A dilute two-dimensional Bose gas with three repulsive steps

Spinless bosons fill the plane, with ħ = mass = 1 and a pair potential v(r) that is 100 up to r = 0.4, 16 up to r = 0.7, 2.25 up to r = 1 and 0 beyond. We bound the ground-state energy per particle, e, in the thermodynamic limit, at the densities n = 0.00001, n = 10⁻⁹, n = 2×10⁻¹⁶ and n = 2×10⁻³⁵.

Bounds on e are rounded outwards (lower ones down, upper ones up), and the gaps between them come from the printed numbers. Each k² is rounded down.

Solve ∇²f = vf outwards, with I₀(κr) and K₀(κr), κ = √v: κ = 10 gives f′/f = 8.635 at r = 0.4, κ = 4 gives f′/f = 3.536 at r = 0.7 and κ = 1.5 gives f′/f = 1.674 at r = 1. Matching ln(r/a) gives the scattering length a = exp(−1/1.674) = 0.5503. Energies marked * are in units of the dilute limit, 2πn/|ln na²|.

Dyson's lemma. If −∇²f + vf = k²f has f > 0 and f′ ≥ 0 up to R, then integrating along rays in the other particles' Voronoi cells gives H ≥ k²X/2, where X counts the particles with a neighbour within R. The others form a packing, so their share is at most 2/(√3 nR²) (Thue), and e ≥ k²(1 − share)/2.

From above, take such an f with f′(b) just above 0, scaled to 1 from b on. Its product over pairs has e = (n/2)∫g(v − ½∇²ln f) (Jackson–Feenberg). The bracket is nonnegative, and as f ≤ 1 the pair distribution obeys g ≤ f²/(1 − h)², with h = n∫(1 − f²). So e ≤ e₂/(1 − h)², where e₂ = (n/2)∫(f′² + vf²).

Quantity | n = 0.00001 | n = 10⁻⁹ | n = 2×10⁻¹⁶ | n = 2×10⁻³⁵
na² | 3.03×10⁻⁶ | 3.03×10⁻¹⁰ | 6.06×10⁻¹⁷ | 6.06×10⁻³⁶
R | 470 | 47000 | 1.1×10⁸ | 3.4×10¹⁷
k² | 0.0000015 | 8.52×10⁻¹¹ | 8.99×10⁻¹⁸ | 4.3×10⁻³⁷
packed share | 0.523 | 0.5227 | 0.477 | 0.4994
e* ≥ | 0.0723 | 0.0709 | 0.0698 | 0.0694
b | 150 | 15000 | 3×10⁷ | 10¹⁷
h | 0.06546 | 0.0354 | 0.0161 | 0.00797
e₂* | 1.17938 | 1.0983 | 1.0625 | 1.0266
e* ≤ | 1.3504 | 1.1804 | 1.0976 | 1.0432

Cells (Lieb–Yngvason). In Neumann cells of side ℓ, keep a share η of the kinetic energy, with gap Δ = ηπ²/(2ℓ²), and turn the rest into UX, with U = (1 − η)k²/2. In the constant state |0⟩ of p particles, let q be the chance that a pair is within R, and q₀ ≤ 1 its value without walls. Then ⟨X⟩ ≥ x = p(q/q₀)(1 − (1 − q₀)^(p−1)), and counting pairs gives ⟨X²⟩/⟨X⟩ ≤ w = min(p, p(p − 1)q[2 + (p − 2)(4q₀ + (p − 3)q)]/x). Since X ≥ X|0⟩⟨0|X/⟨X⟩, the cell's energy Eₚ is at least the smaller root of E² − (Δ + Uw)E + ΔUx, and E₁ = 0. If Eₚ ≥ μp − c up to a p at which Eₚ ≥ μp, superadditivity extends that to all p, and e ≥ μ − c/(nℓ²). The tables show a few p, and their x, w and Eₚ* use unrounded inputs.

n = 0.00001: ℓ = 440, R = 140, k² = 0.0000211 and η = 0.61 give Δ* = 3.14, U* = 0.832 and q = 0.2373. Take μ* = 0.2528.
p | 2 | 3 | 5
x | 0.4746 | 1.197 | 2.923
w | 2.000 | 3.000 | 5.000
Eₚ* | 0.2738 | 0.6245 | 1.267
Eₚ* − μ*p | −0.2318 | −0.1339 | 0.003
The worst of all p ≤ 5 is p = 1, so e* ≥ 0.2528 − 0.2528/1.936, which certifies 0.122.

n = 10⁻⁹: ℓ = 47000, R = 15000, k² = 9.37×10⁻¹⁰ and η = 0.5 give Δ* = 3.90, U* = 0.817 and q = 0.2385. Take μ* = 0.2860.
p | 2 | 4 | 6
x | 0.4770 | 2.044 | 3.822
w | 2.000 | 4.000 | 6.000
Eₚ* | 0.2898 | 1.067 | 1.718
Eₚ* − μ*p | −0.2822 | −0.077 | 0.002
The worst of all p ≤ 6 is p = 1, so e* ≥ 0.2860 − 0.286/2.209, which certifies 0.156.

n = 2×10⁻¹⁶: ℓ = 10⁸, R = 3.4×10⁷, k² = 10⁻¹⁶ and η = 0.37 give Δ* = 5.43, U* = 0.936 and q = 0.2650. Take μ* = 0.3774.
p | 2 | 4 | 6
x | 0.5301 | 2.165 | 3.920
w | 2.000 | 4.000 | 6.000
Eₚ* | 0.3897 | 1.419 | 2.270
Eₚ* − μ*p | −0.3651 | −0.0906 | 0.0056
The worst of all p ≤ 6 is p = 1, so e* ≥ 0.3774 − 0.3774/2, which certifies 0.188.

n = 2×10⁻³⁵: ℓ = 3.2×10¹⁷, R = 1.1×10¹⁷, k² = 4.22×10⁻³⁶ and η = 0.23 give Δ* = 7.15, U* = 1.05 and q = 0.2699. Take μ* = 0.4601.
p | 2 | 4 | 6
x | 0.5398 | 2.185 | 3.933
w | 2.000 | 4.000 | 6.000
Eₚ* | 0.4606 | 1.698 | 2.761
Eₚ* − μ*p | −0.4596 | −0.1424 | 0.0004
The worst of all p ≤ 6 is p = 1, so e* ≥ 0.4601 − 0.4601/2.048, which certifies 0.235.

Result | n = 0.00001 | n = 10⁻⁹ | n = 2×10⁻¹⁶ | n = 2×10⁻³⁵
e* ≥, cells reoptimized for Temple's Ux(Δ − Uw)/(Δ − Ux) | 0.0852 | 0.121 | 0.160 | 0.217
best gap/upper bound | 91% | 87% | 83% | 77%